A sum of squares for a Heisenberg magnet on an infinite chain of period three

Site i has spin sᵢ and spin vector Sᵢ (ħ = 1). H is the sum of h over all shifts of the site numbers by multiples of 3. Enclose the ground-state energy per cell, e₀, for
  (a) h = S₁·S₂ + 2S₂·S₃ + 2S₃·S₄, with all spins 1/2
  (b) h = 3S₁·S₂ + 3S₂·S₃ + S₃·S₄, with all spins 1/2

Bounds are rounded outwards (lower ones down, upper ones up). Percentages come from the rounded numbers as printed.

(a) The aim is to write the energy as a constant plus squares A†A, whose means cannot be negative. Write [i j] for 4Sᵢ·Sⱼ. For spins ½, [i j]² = 3 − 2[i j] and [i j][j k] + [j k][i j] = 2[i k]. H is unchanged by shifts. Average the ground state over them, and write ≃ between operators that then have equal means. Let K = 4h = [1 2] + 2[2 3] + 2[3 4], and take
  A₁ = 2[2 3] + 8[2 4] + 3[2 5]
    A₁² = 231 − 8[2 3] + 32[3 4] + 12[3 5] − 128[2 4] + 48[4 5] − 18[2 5] ≃ 231 − 8[2 3] + 32[3 4] + 12[3 5] − 128[2 4] + 48[1 2] − 18[2 5]
  A₂ = 3 + [2 3] + [2 4] + [3 4]
    A₂² = 18 + 6[2 3] + 6[2 4] + 6[3 4]
  A₃ = 8 + [2 5] + 2[4 5] + 2[5 6]
    A₃² = 91 + 14[2 5] + 24[4 5] + 24[5 6] + 4[2 4] + 4[2 6] + 8[4 6] ≃ 91 + 14[2 5] + 24[1 2] + 24[2 3] + 4[2 4] + 4[2 6] + 8[1 3]
Let W = 3A₁² + 64A₂² + 4A₃², and compare it with the energy term by term:
operator | coefficient in W | in 240K
[1 2] | 3·48 + 4·24 = 240 | 240
[2 3] | 3·(−8) + 64·6 + 4·24 = 456 | 480
[3 4] | 3·32 + 64·6 = 480 | 480
[3 5] | 3·12 = 36 | 0
[2 4] | 3·(−128) + 64·6 + 4·4 = 16 | 0
[2 5] | 3·(−18) + 4·14 = 2 | 0
[2 6] | 4·4 = 16 | 0
[1 3] | 4·8 = 32 | 0
1 | 3·231 + 64·18 + 4·91 = 2209 | 0
So 240K ≃ W − 2209 + 24[2 3] − 36[3 5] − 2[2 5] − 16[2 4] − 16[2 6] − 32[1 3]. As ⟨W⟩ ≥ 0 and each bracket is −3 or 1, 4e₀ ≥ (−2209 − 72 − 36 − 2 − 16 − 16 − 32)/240 = −2383/240 ≥ −9.9292.

For an upper bound, take the state, repeated every six sites, with
  S₃ and S₂ + S₄ (spin 1) coupled to spin 1/2 up, with scalar product −1 and ⟨S₂ᶻ⟩ = ⟨S₄ᶻ⟩ = 1/3, ⟨S₃ᶻ⟩ = −1/6
  S₆ and S₅ + S₇ (spin 1) coupled to spin 1/2 down, with scalar product −1 and ⟨S₅ᶻ⟩ = ⟨S₇ᶻ⟩ = −1/3, ⟨S₆ᶻ⟩ = 1/6
In a group of sites at its largest spin p, Sᵢ acts as sᵢ/p times the group's spin, and an inner bond gives sᵢsⱼ. The moments follow from a rule: if spins p and q are coupled to total spin S with Sᶻ = S, the first has the mean z component [S(S+1) + p(p+1) − q(q+1)]/(2S + 2). A bond between separate factors of the state gives ⟨Sᵢᶻ⟩⟨Sⱼᶻ⟩. Two cells give e₀ ≤ [(−1/3)·(1/3) + 2·(−1/2) + 2·(−1/2) + (1/3)·(−1/3) + 2·(−1/2) + 2·(−1/2)]/2 = −19/9 ≤ −2.1111.

Hence −2.4823 ≤ e₀ ≤ −2.1111, a gap of 18% of the trial energy's depth below the spectrum's mean (at 0). A ring of 12 sites gives −2.291 (uncertified).

(b) Average as before. Let K = 4h = 3[1 2] + 3[2 3] + [3 4], and take
  A₁ = 3 + [1 2] + [1 3] + [2 3]
    A₁² = 18 + 6[1 2] + 6[1 3] + 6[2 3]
  A₂ = 10 − 4[1 3] + [2 3] + 2[3 4]
    A₂² = 163 − 112[1 3] + 18[2 3] + 32[3 4] − 8[1 2] − 16[1 4] + 4[2 4]
  A₃ = 9 + [1 4] + 2[3 4] + 2[4 5]
    A₃² = 108 + 16[1 4] + 28[3 4] + 28[4 5] + 4[1 3] + 4[1 5] + 8[3 5] ≃ 108 + 16[1 4] + 28[3 4] + 28[1 2] + 4[1 3] + 4[1 5] + 8[3 5]
Let W = 80A₁² + 3A₂² + 3A₃²:
operator | in W | in 180K
[1 2] | 80·6 + 3·(−8) + 3·28 = 540 | 540
[2 3] | 80·6 + 3·18 = 534 | 540
[3 4] | 3·32 + 3·28 = 180 | 180
[1 3] | 80·6 + 3·(−112) + 3·4 = 156 | 0
[1 4] | 3·(−16) + 3·16 = 0 | 0
[2 4] | 3·4 = 12 | 0
[1 5] | 3·4 = 12 | 0
[3 5] | 3·8 = 24 | 0
1 | 80·18 + 3·163 + 3·108 = 2253 | 0
So 180K ≃ W − 2253 + 6[2 3] − 156[1 3] − 12[2 4] − 12[1 5] − 24[3 5]. Thus 4e₀ ≥ (−2253 − 18 − 156 − 12 − 12 − 24)/180 = −55/4 = −13.75.

For an upper bound, take the state, repeated every six sites, with
  S₁ + S₃ (spin 1) and S₂ coupled to spin 1/2 down, with scalar product −1 and ⟨S₁ᶻ⟩ = ⟨S₃ᶻ⟩ = −1/3, ⟨S₂ᶻ⟩ = 1/6
  S₄ + S₆ (spin 1) and S₅ coupled to spin 1/2 up, with scalar product −1 and ⟨S₄ᶻ⟩ = ⟨S₆ᶻ⟩ = 1/3, ⟨S₅ᶻ⟩ = −1/6
Two cells give e₀ ≤ [3·(−1/2) + 3·(−1/2) + (−1/3)·(1/3) + 3·(−1/2) + 3·(−1/2) + (1/3)·(−1/3)]/2 = −28/9 ≤ −3.1111.

Hence −3.4375 ≤ e₀ ≤ −3.1111, a gap of 10% of the trial energy's depth below the spectrum's mean (at 0). A ring of 12 sites gives −3.270.